The order of the levels of a sum of two powers

In the continuum in three dimensions, H = −∇² + V(r) (ħ = 1, mass ½), with V(r) = r^(3/2) − 1/r. A level's label starts with its number of radial nodes plus one. In what order do the lowest levels come, and how short a proof does each step have?

Bounds are rounded outwards (lower ones down, upper ones up), and each staircase's heights away from the curve that it bounds, sometimes with an extra margin. Gaps between levels come from the printed numbers.

At a fixed energy ε, w = √r times the radial function obeys w″ = Qw in the variable ln r, with Q = (ℓ + ½)² + r²(V − ε). By Sturm's theorem its zeros count the sector's levels below ε, and raising Q can only remove zeros. So a staircase above Q can prove that one level is below ε, and a staircase below Q that the next is above. The table lists consecutive levels from a validated integration, with the running number of states, not counting spin. It then gives the uncertified kinetic energy, the gap to the next level, between the middles of their intervals and relative to the lower one's kinetic energy, a separating ε, and the fewest steps found for the two staircases, with at most 60 each and round radii.

level | E between | states | ⟨T⟩ | gap | ε | steps
1s | 1.609 and 1.610 | 1 | 1.55 | 127% | 3 | 5 + 4
1p | 3.582 and 3.583 | 4 | 2.03 | 59% | 4.2 | 8 + 13
2s | 4.780 and 4.781 | 5 | 2.65 | 15% | 5.07 | 38 + 26
1d | 5.190 and 5.191 | 10 | 2.60 | 47% | 5.6 | 11 + 8
2p | 6.401 and 6.402 | 13 | 3.15 | 8.5% | 6.59 | 48 + 39
1f | 6.669 and 6.670 | 20 | 3.17 | 28% | 6.9 | 17 + 20
3s | 7.548 and 7.549 | 21 | 3.73 | 8.2% | – | none found
2d | 7.852 and 7.853 | 26 | 3.70 | 6.0% | 8.01 | 53 + 48
1g | 8.074 and 8.075 | 35 | 3.73 | – | – | –

Three of these pairs of staircases are written out below. On a step of height ±k², let a be k times its length in ln r. Then y = w′/w becomes k(y + k tanh a)/(k + y tanh a) for +k², and k(y − k tan a)/(k + y tan a) for −k². A finite first step starts w at y = k, and the last step adds a zero if it's entered with y < −k. A wall is an infinitely high step, which starts w at zero or ends the count. Each row gives the radius where a step ends, its height (proved in interval arithmetic), a, the new y and the zeros so far. The proof itself uses unrounded a and y.

For 1p < 4.2, Q = 2.25 − r − 4.2r² + r^(7/2), and a staircase above Q must give at least one zero:
r | height | a | y | zeros
0.61 | 2.26 | – | 1.503 | 0
0.9 | 0.26 | 0.1983 | 1.016 | 0
1.15 | −1.36 | 0.2859 | 0.5363 | 0
1.4 | −2.82 | 0.3303 | −0.03559 | 0
2.25 | −4.13 | 0.9642 | −3.041 | 0
2.7 | 1.28 | 0.2063 | −6.202 | 0
3.5 | 27.52 | 1.361 | 43.84 | 1
∞ | wall | – | – | 1

For 2s > 4.2, Q = 0.25 − r − 4.2r² + r^(7/2), and a staircase below Q must give at most one zero:
r | height | a | y | zeros
0.075 | 0.15 | – | 0.3873 | 0
0.17 | −0.04 | 0.1637 | 0.2684 | 0
0.26 | −0.29 | 0.2288 | 0.1281 | 0
0.35 | −0.59 | 0.2283 | −0.04847 | 0
0.45 | −0.99 | 0.2501 | −0.3064 | 0
0.57 | −1.55 | 0.2943 | −0.7389 | 0
0.72 | −2.34 | 0.3574 | −1.598 | 0
0.95 | −3.66 | 0.5303 | −5.332 | 0
2.35 | −7.37 | 2.459 | −1.203 | 1
2.65 | −5.4 | 0.2792 | −2.195 | 1
3 | −1.61 | 0.1574 | −3.303 | 1
3.5 | 6.21 | 0.3841 | −4.645 | 1
∞ | 25.51 | – | k ≈ 5.051 | 1

For 1d < 5.6, Q = 6.25 − r − 5.6r² + r^(7/2), and a staircase above Q must give at least one zero:
r | height | a | y | zeros
0.86 | 6.26 | – | 2.502 | 0
1.15 | 1.84 | 0.3942 | 1.780 | 0
1.4 | −0.67 | 0.1610 | 1.217 | 0
1.6 | −2.87 | 0.2262 | 0.7098 | 0
1.85 | −4.5 | 0.3080 | 0.03160 | 0
2.55 | −6.15 | 0.7958 | −2.468 | 0
2.85 | −3 | 0.1926 | −3.887 | 0
3.2 | 4.33 | 0.2410 | −6.081 | 0
3.6 | 18.6 | 0.5080 | −11.96 | 0
4.6 | 91.92 | 2.350 | 11.32 | 1
∞ | wall | – | – | 1

For 2p > 5.6, Q = 2.25 − r − 5.6r² + r^(7/2), and a staircase below Q must give at most one zero:
r | height | a | y | zeros
0.45 | 0.7 | – | 0.8367 | 0
0.67 | −0.7 | 0.3330 | 0.4066 | 0
0.85 | −2.1 | 0.3448 | −0.1035 | 0
1.05 | −3.8 | 0.4119 | −0.9778 | 0
1.35 | −6.5 | 0.6407 | −4.032 | 0
3.1 | −11.3 | 2.794 | −1.964 | 1
3.7 | −2.3 | 0.2683 | −3.697 | 1
∞ | 19.3 | – | k ≈ 4.393 | 1

For 1f < 6.9, Q = 12.25 − r − 6.9r² + r^(7/2), and a staircase above Q must give at least one zero:
r | height | a | y | zeros
0.96 | 12.26 | – | 3.501 | 0
1.25 | 5.8 | 0.6357 | 2.672 | 0
1.45 | 2.41 | 0.2304 | 2.176 | 0
1.6 | −0.03 | 0.01705 | 1.789 | 0
1.75 | −1.83 | 0.1212 | 1.399 | 0
1.9 | −3.54 | 0.1547 | 0.9907 | 0
2.05 | −5.1 | 0.1716 | 0.5570 | 0
2.25 | −6.46 | 0.2366 | −0.05304 | 0
2.8 | −7.84 | 0.6123 | −2.047 | 0
3 | −6.08 | 0.1701 | −2.881 | 0
3.2 | −2.98 | 0.1114 | −3.781 | 0
3.4 | 1.56 | 0.07572 | −4.780 | 0
3.6 | 7.75 | 0.1591 | −5.953 | 0
3.9 | 20.55 | 0.3629 | −8.054 | 0
4.3 | 45.24 | 0.6567 | −13.48 | 0
5.3 | 155.87 | 2.610 | 16.58 | 1
∞ | wall | – | – | 1

For 3s > 6.9, Q = 0.25 − r − 6.9r² + r^(7/2), and a staircase below Q must give at most two zeros:
r | height | a | y | zeros
0.038 | 0.2 | – | 0.4472 | 0
0.089 | 0.1 | 0.2691 | 0.3866 | 0
0.16 | −0.1 | 0.1855 | 0.2662 | 0
0.24 | −0.4 | 0.2564 | 0.09040 | 0
0.32 | −0.8 | 0.2573 | −0.1412 | 0
0.38 | −1.1 | 0.1802 | −0.3407 | 0
0.47 | −1.7 | 0.2771 | −0.7687 | 0
0.55 | −2.3 | 0.2384 | −1.297 | 0
0.66 | −3.2 | 0.3261 | −2.520 | 0
0.8 | −4.6 | 0.4126 | −7.121 | 0
1.25 | −9.6 | 1.383 | 2.113 | 1
1.45 | −12.1 | 0.5163 | 0.1026 | 1
1.6 | −13.9 | 0.3670 | −1.317 | 1
1.8 | −16.1 | 0.4726 | −4.047 | 1
3.1 | −20.7 | 2.473 | −0.2674 | 2
3.4 | −16.8 | 0.3786 | −1.948 | 2
3.7 | −10.5 | 0.2740 | −3.441 | 2
4 | −0.5 | 0.05513 | −4.757 | 2
4.4 | 13.8 | 0.3541 | −6.188 | 2
∞ | 40.9 | – | k ≈ 6.395 | 2